The order of the levels of a Coulomb centre inside an attractive shell

In the continuum in three dimensions, H = −½∇² + V(r) in atomic units, with V(r) = −1/r − e^(−(r − 6)²). A level's label starts with its number of radial nodes plus ℓ + 1. In what order do the lowest levels come, and how short a proof does each step have?

Bounds are rounded outwards (lower ones down, upper ones up), and each staircase's heights away from the curve that it bounds, sometimes with an extra margin. Gaps between levels come from the printed numbers.

At a fixed energy ε, w = √r times the radial function obeys w″ = Qw in the variable ln r, with Q = (ℓ + ½)² + 2r²(V − ε). By Sturm's theorem its zeros count the sector's levels below ε, and raising Q can only remove zeros. So a staircase above Q can prove that one level is below ε, and a staircase below Q that the next is above. The table lists consecutive levels from a validated integration, with the running number of states, not counting spin. It then gives the gap to the next level, between the middles of their intervals and relative to the lower one's binding energy, a separating ε, and the fewest steps found for the two staircases, with at most 60 each and round radii.

level | E between | states | gap | ε | steps
1s | −0.6510 and −0.6509 | 1 | 5.0% | – | none found
2p | −0.6186 and −0.6185 | 4 | 9.7% | – | none found
3d | −0.5583 and −0.5582 | 9 | 11% | – | none found
2s | −0.4949 and −0.4948 | 10 | 4.9% | – | none found
4f | −0.4706 and −0.4705 | 17 | 24% | −0.41 | 19 + 18
5g | −0.3573 and −0.3572 | 26 | 38% | −0.29 | 17 + 12
6h | −0.2204 and −0.2203 | 37 | 61% | −0.15 | 16 + 12
3p | −0.08617 and −0.08616 | 40 | 8.6% | – | none found
3s | −0.07874 and −0.07873 | 41 | – | – | –

Two of these pairs of staircases are written out below. On a step of height ±k², let a be k times its length in ln r. Then y = w′/w becomes k(y + k tanh a)/(k + y tanh a) for +k², and k(y − k tan a)/(k + y tan a) for −k². A finite first step starts w at y = k, and the last step adds a zero if it's entered with y < −k. A wall is an infinitely high step, which starts w at zero or ends the count. Each row gives the radius where a step ends, its height (proved in interval arithmetic), a, the new y and the zeros so far. The proof itself uses unrounded a and y.

For 5g < −0.29, Q = 20.25 − 2r + 0.58r² − 2r²e^(−(r − 6)²), and a staircase above Q must give at least one zero:
r | height | a | y | zeros
4.8 | 21 | – | 4.583 | 0
5.1 | 13.1 | 0.2194 | 4.212 | 0
5.3 | 2 | 0.05440 | 3.692 | 0
5.5 | −8.4 | 0.1074 | 2.971 | 0
5.6 | −20.3 | 0.08118 | 2.472 | 0
5.7 | −26.2 | 0.09060 | 1.923 | 0
5.8 | −31.6 | 0.09777 | 1.327 | 0
6 | −36.4 | 0.2045 | 0.07216 | 0
6.3 | −41.8 | 0.3154 | −2.030 | 0
6.5 | −34 | 0.1822 | −3.318 | 0
6.7 | −22.1 | 0.1425 | −4.442 | 0
6.9 | −8.2 | 0.08423 | −5.389 | 0
7.1 | 5.3 | 0.06578 | −6.190 | 0
7.4 | 21.8 | 0.1932 | −7.093 | 0
8.4 | 44 | 0.8408 | −9.548 | 0
12 | 79.8 | 3.186 | 9.900 | 1
∞ | wall | – | – | 1

For 6h > −0.29, Q = 30.25 − 2r + 0.58r² − 2r²e^(−(r − 6)²), and a staircase below Q must give no zeros:
r | height | a | y | zeros
4.7 | 25.5 | – | 5.050 | 0
5 | 16.3 | 0.2498 | 4.623 | 0
5.2 | 7 | 0.1038 | 4.147 | 0
5.4 | −4.4 | 0.07916 | 3.441 | 0
5.6 | −16.3 | 0.1468 | 2.526 | 0
5.8 | −26.5 | 0.1806 | 1.455 | 0
6.5 | −34.2 | 0.6664 | −2.629 | 0
6.7 | −24.1 | 0.1488 | −3.659 | 0
6.9 | −12.2 | 0.1027 | −4.505 | 0
7.2 | 1.7 | 0.05549 | −5.483 | 0
7.6 | 21.3 | 0.2495 | −6.138 | 0
∞ | 39.6 | – | k ≈ 6.293 | 0

For 6h < −0.15, Q = 30.25 − 2r + 0.3r² − 2r²e^(−(r − 6)²), and a staircase above Q must give at least one zero:
r | height | a | y | zeros
4.7 | 30.3 | – | 5.505 | 0
5 | 19.4 | 0.2725 | 5.011 | 0
5.2 | 9.4 | 0.1202 | 4.498 | 0
5.4 | −0.5 | 0.02669 | 3.829 | 0
5.6 | −12.4 | 0.1281 | 2.961 | 0
5.7 | −24.9 | 0.08832 | 2.393 | 0
5.9 | −30.7 | 0.1911 | 1.220 | 0
6.4 | −40 | 0.5145 | −2.124 | 0
6.6 | −30.6 | 0.1702 | −3.292 | 0
6.8 | −18.2 | 0.1274 | −4.259 | 0
7 | −5.1 | 0.06546 | −5.029 | 0
7.2 | 6.9 | 0.07400 | −5.631 | 0
7.5 | 20.3 | 0.1839 | −6.227 | 0
8.9 | 36.2 | 1.030 | −7.894 | 0
13.5 | 58 | 3.173 | 9.263 | 1
∞ | wall | – | – | 1

For 3p > −0.15, Q = 2.25 − 2r + 0.3r² − 2r²e^(−(r − 6)²), and a staircase below Q must give at most one zero:
r | height | a | y | zeros
0.96 | 0.6 | – | 0.7746 | 0
1.8 | −0.4 | 0.3976 | 0.3361 | 0
3.7 | −1.2 | 0.7893 | −0.5865 | 0
4.3 | −2.9 | 0.2559 | −1.134 | 0
4.7 | −8.7 | 0.2624 | −2.148 | 0
5 | −18.7 | 0.2676 | −3.859 | 0
5.3 | −34.4 | 0.3418 | −7.763 | 0
6.7 | −72.7 | 1.999 | 3.650 | 1
7.1 | −52.7 | 0.4210 | 0.3260 | 1
7.6 | −26.9 | 0.3530 | −1.549 | 1
8.4 | −4.6 | 0.2147 | −2.393 | 1
∞ | 6.1 | – | k ≈ 2.470 | 1